A sum of squares for the Hubbard model on a triangle with a tail

The operator cᵢσ removes an electron of spin σ, with nᵢσ = c†ᵢσcᵢσ and nᵢ = nᵢ↑ + nᵢ↓. Summing over both spins, over all sites and over the bonds 1–2, 1–3, 2–3, 3–4, H = −Σ t(c†ᵢσcⱼσ + h.c.) + Σ U nᵢ↑nᵢ↓. There are N particles. Enclose the lowest eigenvalue E₀ for
  t = 1; U = 1; N = 4

The aim is to write the energy as a constant plus squares A†A, whose means cannot be negative. H is unchanged by complex conjugation, ↑ ↔ ↓ and the site permutation (1 2). Average the ground state over the group that these generate, and write ≃ between operators that then have equal means. Then H ≃ −4c†₁↑c₂↑ − 8c†₁↑c₃↑ − 4c†₃↑c₄↑ + 2n₁↑n₁↓ + n₃↑n₃↓ + n₄↑n₄↓. Take
  A₁ = 2c₁↑ + 2c₂↑ − 5c₃↑ + 5c₄↑ − n₃↓c₃↑
    A₁†A₁ = 4n₁↑ + 4n₂↑ + 25n₃↑ + 25n₄↑ + 11n₃↑n₃↓ + (4c†₁↑c₂↑ − 10c†₁↑c₃↑ + 10c†₁↑c₄↑ − 10c†₂↑c₃↑ + 10c†₂↑c₄↑ − 25c†₃↑c₄↑ − 2n₃↓c†₁↑c₃↑ − 2n₃↓c†₂↑c₃↑ − 5n₃↓c†₃↑c₄↑ + h.c.) ≃ 8n₁↑ + 25n₃↑ + 25n₄↑ + 8c†₁↑c₂↑ − 40c†₁↑c₃↑ + 40c†₁↑c₄↑ − 50c†₃↑c₄↑ + 11n₃↑n₃↓ − 8n₃↑c†₁↓c₃↓ − 10n₃↑c†₃↓c₄↓
  A₂ = 9c†₁↑ + 9c†₂↑ + 6c†₃↑ − 2n₂↓c†₂↑
    A₂†A₂ = 198 − 81n₁↑ − 81n₂↑ − 32n₂↓ − 36n₃↑ + 32n₂↑n₂↓ − (81c†₁↑c₂↑ + 54c†₁↑c₃↑ + 54c†₂↑c₃↑ − 18n₂↓c†₁↑c₂↑ − 12n₂↓c†₂↑c₃↑ + h.c.) ≃ 198 − 194n₁↑ − 36n₃↑ − 162c†₁↑c₂↑ − 216c†₁↑c₃↑ + 32n₁↑n₁↓ + 36n₁↑c†₁↓c₂↓ + 24n₁↑c†₁↓c₃↓
  A₃ = 2c†₁↑ + 2c†₂↑ + 7c†₃↑ + 5c†₄↑ − n₃↓c†₃↑
    A₃†A₃ = 82 − 4n₁↑ − 4n₂↑ − 49n₃↑ − 13n₃↓ − 25n₄↑ + 13n₃↑n₃↓ − (4c†₁↑c₂↑ + 14c†₁↑c₃↑ + 10c†₁↑c₄↑ + 14c†₂↑c₃↑ + 10c†₂↑c₄↑ + 35c†₃↑c₄↑ − 2n₃↓c†₁↑c₃↑ − 2n₃↓c†₂↑c₃↑ − 5n₃↓c†₃↑c₄↑ + h.c.) ≃ 82 − 8n₁↑ − 62n₃↑ − 25n₄↑ − 8c†₁↑c₂↑ − 56c†₁↑c₃↑ − 40c†₁↑c₄↑ − 70c†₃↑c₄↑ + 13n₃↑n₃↓ + 8n₃↑c†₁↓c₃↓ + 10n₃↑c†₃↓c₄↓
  A₄ = n₂↑ − 2c†₂↑c₁↑ + 2n₂↑n₂↓
    A₄†A₄ = 4n₁↑ + n₂↑ − 4n₁↑n₂↑ + 8n₂↑n₂↓ − (2c†₁↑c₂↑ + 4n₂↓c†₁↑c₂↑ + h.c.) ≃ 5n₁↑ − 4c†₁↑c₂↑ + 8n₁↑n₁↓ − 4n₁↑n₂↑ − 8n₁↑c†₁↓c₂↓
  A₅ = c†₂↓c₃↓ − 2n₂↑n₂↓
    A₅†A₅ = n₃↓ + 4n₂↑n₂↓ − n₂↓n₃↓ − (2n₂↑c†₂↓c₃↓ + h.c.) ≃ n₃↑ + 4n₁↑n₁↓ − n₁↑n₃↑ − 4n₁↑c†₁↓c₃↓
  A₆ = c†₄↑c†₄↓ (a Q condition, as squares of pairs c†c† are called)
    A₆†A₆ = 1 − n₄↑ − n₄↓ + n₄↑n₄↓ ≃ 1 − 2n₄↑ + n₄↑n₄↓
  (Σn − 4) ≃ −4 + 4n₁↑ + 2n₃↑ + 2n₄↑, whose mean is 0
Let W = 3A₁†A₁ + 2A₂†A₂ + 3A₃†A₃ + 9A₄†A₄ + 11A₅†A₅ + 86A₆†A₆ + 86(Σn − 4), and compare it with the energy term by term:
operator | coefficient in W | in 90H
c†₁↑c₂↑ | 3·8 + 2·(−162) + 3·(−8) + 9·(−4) = −360 | −360
c†₁↑c₃↑ | 3·(−40) + 2·(−216) + 3·(−56) = −720 | −720
c†₃↑c₄↑ | 3·(−50) + 3·(−70) = −360 | −360
n₁↑n₁↓ | 2·32 + 9·8 + 11·4 = 180 | 180
n₃↑n₃↓ | 3·11 + 3·13 = 72 | 90
n₄↑n₄↓ | 86 | 90
n₁↑ | 3·8 + 2·(−194) + 3·(−8) + 9·5 + 86·4 = 1 | 0
c†₁↑c₄↑ | 3·40 + 3·(−40) = 0 | 0
n₃↑c†₁↓c₃↓ | 3·(−8) + 3·8 = 0 | 0
n₃↑ | 3·25 + 2·(−36) + 3·(−62) + 11 + 86·2 = 0 | 0
n₄↑ | 3·25 + 3·(−25) + 86·(−2) + 86·2 = 0 | 0
n₃↑c†₃↓c₄↓ | 3·(−10) + 3·10 = 0 | 0
n₁↑c†₁↓c₂↓ | 2·36 + 9·(−8) = 0 | 0
n₁↑c†₁↓c₃↓ | 2·24 + 11·(−4) = 4 | 0
n₁↑n₂↑ | 9·(−4) = −36 | 0
n₁↑n₃↑ | 11·(−1) = −11 | 0
1 | 2·198 + 3·82 + 86 + 86·(−4) = 384 | 0
So 90H ≃ W − 384 − n₁↑ + 36n₁↑n₂↑ + 11n₁↑n₃↑ + 18n₃↑n₃↓ + 4n₄↑n₄↓ − 4n₁↑c†₁↓c₃↓. As ⟨W⟩ ≥ 0 and products of n's have means in [0, 1] and the other terms in [−½, ½], E₀ ≥ (−384 − 1 − 2)/90 = −43/10 = −4.3.

For an upper bound, fill the orthogonal orbitals (−1, −1, 0, 1) and (1, 1, 2, 2) with both spins. Then γᵢⱼ = ⟨c†ᵢcⱼ⟩ for one spin is the sum of vᵢvⱼ/|v|² over the orbitals v, so γ₁₁ = γ₂₂ = γ₁₂ = 13/30, γ₃₃ = γ₃₄ = 2/5, γ₄₄ = 11/15, γ₁₃ = γ₂₃ = 1/5. By Wick's theorem, ⟨nᵢnⱼ⟩ = γᵢᵢγⱼⱼ − γᵢⱼ², without the last term for opposite spins, so ⟨n₁↑n₁↓⟩ = ⟨n₂↑n₂↓⟩ = 169/900, ⟨n₃↑n₃↓⟩ = 4/25, ⟨n₄↑n₄↓⟩ = 121/225. This gives −4·(13/30) − 8·(1/5) − 4·(2/5) = −74/15 from the hopping and 2·(169/900) + 4/25 + 121/225 = 161/150 from the interaction. So ⟨H⟩ = −3.86.

Hence −4.3 ≤ E₀ ≤ −3.86, a gap of 8.9% of the energy that the trial state gains by hopping (4.933). Numerically (uncertified) E₀ ≈ −3.9725, so the lower bound has 74% of the slack. Of the unrounded lower bound's slack in the ground state, in shares rounded to add up, the squares in turn hold 7%, 7%, 8%, 6%, 21%, 20%, and the leftover terms 31%.